Rotating before bounding: eight Majorana fermions with seven couplings

The γᵢ are Hermitian, with γᵢγⱼ + γⱼγᵢ = 2δᵢⱼ, and act on 16 states, of both fermion parities. A string is a Hermitian product such as iγ₁γ₂, and squares to 1. Enclose the lowest eigenvalue E₀ of
  (a) H = iγ₁γ₅ + γ₁γ₂γ₅γ₆ − γ₁γ₃γ₆γ₈ + γ₁γ₄γ₆γ₈ + γ₂γ₃γ₅γ₆ − γ₃γ₄γ₇γ₈ − γ₄γ₆γ₇γ₈
  (b) H = −iγ₁γ₅ + 3γ₁γ₂γ₅γ₆ − γ₁γ₃γ₆γ₈ + 2γ₁γ₄γ₆γ₈ + γ₂γ₃γ₅γ₆ + 3γ₃γ₄γ₇γ₈ − 3γ₄γ₆γ₇γ₈

Bounds, including intermediate ones, are rounded outwards (lower ones down, upper ones up). Percentages come from the rounded numbers as printed.

(a) A sum Σ aP of mutually anticommuting strings squares to Σ a², so it is at least −√(Σ a²). Splitting the terms into such groups,
  iγ₁γ₅ − γ₁γ₃γ₆γ₈ + γ₁γ₄γ₆γ₈ ≥ −√(1 + 1 + 1) = −√3
  γ₂γ₃γ₅γ₆ − γ₃γ₄γ₇γ₈ − γ₄γ₆γ₇γ₈ ≥ −√(1 + 1 + 1) = −√3
  γ₁γ₂γ₅γ₆ ≥ −1
and E₀ ≥ −1 − 2√3 ≥ −4.4642.

A unitary U = exp(iθG/2) keeps the spectrum but changes this bound, so G and θ can be chosen to improve it. A string P that anticommutes with G becomes U†PU = cP + i·sPG, where c = cos θ and s = sin θ. G = iγ₃γ₆ with c = 0.6, s = −0.8 sends
  γ₁γ₂γ₅γ₆ → 0.6γ₁γ₂γ₅γ₆ + 0.8γ₁γ₂γ₃γ₅, γ₁γ₄γ₆γ₈ → 0.6γ₁γ₄γ₆γ₈ + 0.8γ₁γ₃γ₄γ₈, −γ₃γ₄γ₇γ₈ → −0.6γ₃γ₄γ₇γ₈ + 0.8γ₄γ₆γ₇γ₈, −γ₄γ₆γ₇γ₈ → −0.6γ₄γ₆γ₇γ₈ − 0.8γ₃γ₄γ₇γ₈
and gives H′ = iγ₁γ₅ + 0.6γ₁γ₂γ₅γ₆ + 0.8γ₁γ₂γ₃γ₅ − γ₁γ₃γ₆γ₈ + 0.6γ₁γ₄γ₆γ₈ + 0.8γ₁γ₃γ₄γ₈ + γ₂γ₃γ₅γ₆ − 1.4γ₃γ₄γ₇γ₈ + 0.2γ₄γ₆γ₇γ₈.

Grouping again,
  iγ₁γ₅ + 0.8γ₁γ₃γ₄γ₈ − γ₁γ₃γ₆γ₈ + 0.6γ₁γ₄γ₆γ₈ ≥ −1.733
  0.8γ₁γ₂γ₃γ₅ + γ₂γ₃γ₅γ₆ − 1.4γ₃γ₄γ₇γ₈ ≥ −1.898
  0.6γ₁γ₂γ₅γ₆ + 0.2γ₄γ₆γ₇γ₈ ≥ −0.633
so E₀ ≥ −4.264.

For an upper bound, use the original H and start from the uniform mixture with γ₁γ₂γ₅γ₆ = γ₁γ₄γ₆γ₈ = −1, γ₃γ₄γ₇γ₈ = 1. Apply U in turn for
  G = iγ₃γ₄, c₁ = 21/29, s₁ = 20/29
  G = γ₄γ₅γ₆γ₈, c₂ = 21/29, s₂ = 20/29
  G = iγ₃γ₆, c₃ = 12/13, s₃ = −5/13
  G = iγ₁γ₃, c₄ = 24/25, s₄ = −7/25
Only products of the fixed strings have nonzero means in the starting state, so ⟨iγ₁γ₅⟩ = −c₁s₂c₄ = −2016/4205, ⟨γ₁γ₂γ₅γ₆⟩ = −c₃c₄ = −288/325, ⟨γ₁γ₃γ₆γ₈⟩ = s₁ = 20/29, ⟨γ₁γ₄γ₆γ₈⟩ = −c₁c₂c₃c₄ = −127008/273325, ⟨γ₂γ₃γ₅γ₆⟩ = c₃s₄ = −84/325, ⟨γ₃γ₄γ₇γ₈⟩ = c₃c₄ = 288/325, ⟨γ₄γ₆γ₇γ₈⟩ = −s₃ = 5/13. This gives ⟨H⟩ = −2016/4205 − 288/325 − 20/29 − 127008/273325 − 84/325 − 288/325 − 5/13 ≤ −4.0491.

Hence −4.264 ≤ E₀ ≤ −4.0491, a gap of 5.3% of the trial energy's depth below the spectrum's mean (at 0). Numerically (uncertified) E₀ ≈ −4.0922, so the lower bound has 80% of the slack.

(b) Grouping the terms,
  −iγ₁γ₅ − γ₁γ₃γ₆γ₈ + 2γ₁γ₄γ₆γ₈ ≥ −√(1 + 1 + 4) = −√6
  γ₂γ₃γ₅γ₆ + 3γ₃γ₄γ₇γ₈ − 3γ₄γ₆γ₇γ₈ ≥ −√(1 + 9 + 9) = −√19
  3γ₁γ₂γ₅γ₆ ≥ −3
and E₀ ≥ −3 − √6 − √19 ≥ −9.8084.

G = iγ₃γ₆ with c = 0.96, s = −0.28 sends
  3γ₁γ₂γ₅γ₆ → 2.88γ₁γ₂γ₅γ₆ + 0.84γ₁γ₂γ₃γ₅, 2γ₁γ₄γ₆γ₈ → 1.92γ₁γ₄γ₆γ₈ + 0.56γ₁γ₃γ₄γ₈, 3γ₃γ₄γ₇γ₈ → 2.88γ₃γ₄γ₇γ₈ − 0.84γ₄γ₆γ₇γ₈, −3γ₄γ₆γ₇γ₈ → −2.88γ₄γ₆γ₇γ₈ − 0.84γ₃γ₄γ₇γ₈
and gives H′ = −iγ₁γ₅ + 2.88γ₁γ₂γ₅γ₆ + 0.84γ₁γ₂γ₃γ₅ − γ₁γ₃γ₆γ₈ + 1.92γ₁γ₄γ₆γ₈ + 0.56γ₁γ₃γ₄γ₈ + γ₂γ₃γ₅γ₆ + 2.04γ₃γ₄γ₇γ₈ − 3.72γ₄γ₆γ₇γ₈.

Grouping again,
  −iγ₁γ₅ + 0.56γ₁γ₃γ₄γ₈ − γ₁γ₃γ₆γ₈ + 1.92γ₁γ₄γ₆γ₈ ≥ −2.45
  0.84γ₁γ₂γ₃γ₅ + 2.04γ₃γ₄γ₇γ₈ ≥ −2.207
  2.88γ₁γ₂γ₅γ₆ + γ₂γ₃γ₅γ₆ − 3.72γ₄γ₆γ₇γ₈ ≥ −4.81
so E₀ ≥ −9.467.

For an upper bound, use the original H and start from the uniform mixture with iγ₁γ₅ = 1, iγ₂γ₆ = γ₃γ₄γ₇γ₈ = −1. Apply U in turn for
  G = γ₄γ₅γ₆γ₈, c₁ = 3/5, s₁ = 4/5
  G = iγ₃γ₆, c₂ = 12/13, s₂ = 5/13
  G = γ₃γ₅γ₆γ₈, c₃ = 21/29, s₃ = −20/29
Then ⟨iγ₁γ₅⟩ = c₁c₃ = 63/145, ⟨γ₁γ₂γ₅γ₆⟩ = ⟨γ₃γ₄γ₇γ₈⟩ = −c₂ = −12/13, ⟨γ₁γ₃γ₆γ₈⟩ = −c₁s₃ = 12/29, ⟨γ₁γ₄γ₆γ₈⟩ = −s₁c₂ = −48/65, ⟨γ₂γ₃γ₅γ₆⟩ = 0, ⟨γ₄γ₆γ₇γ₈⟩ = s₂ = 5/13. This gives ⟨H⟩ = −63/145 + 3·(−12/13) − 12/29 + 2·(−48/65) + 3·(−12/13) − 3·(5/13) ≤ −9.0175.

Hence −9.467 ≤ E₀ ≤ −9.0175, a gap of 5.0% of the trial energy's depth below the spectrum's mean (at 0). Numerically E₀ ≈ −9.0917, so the lower bound has 83% of the slack.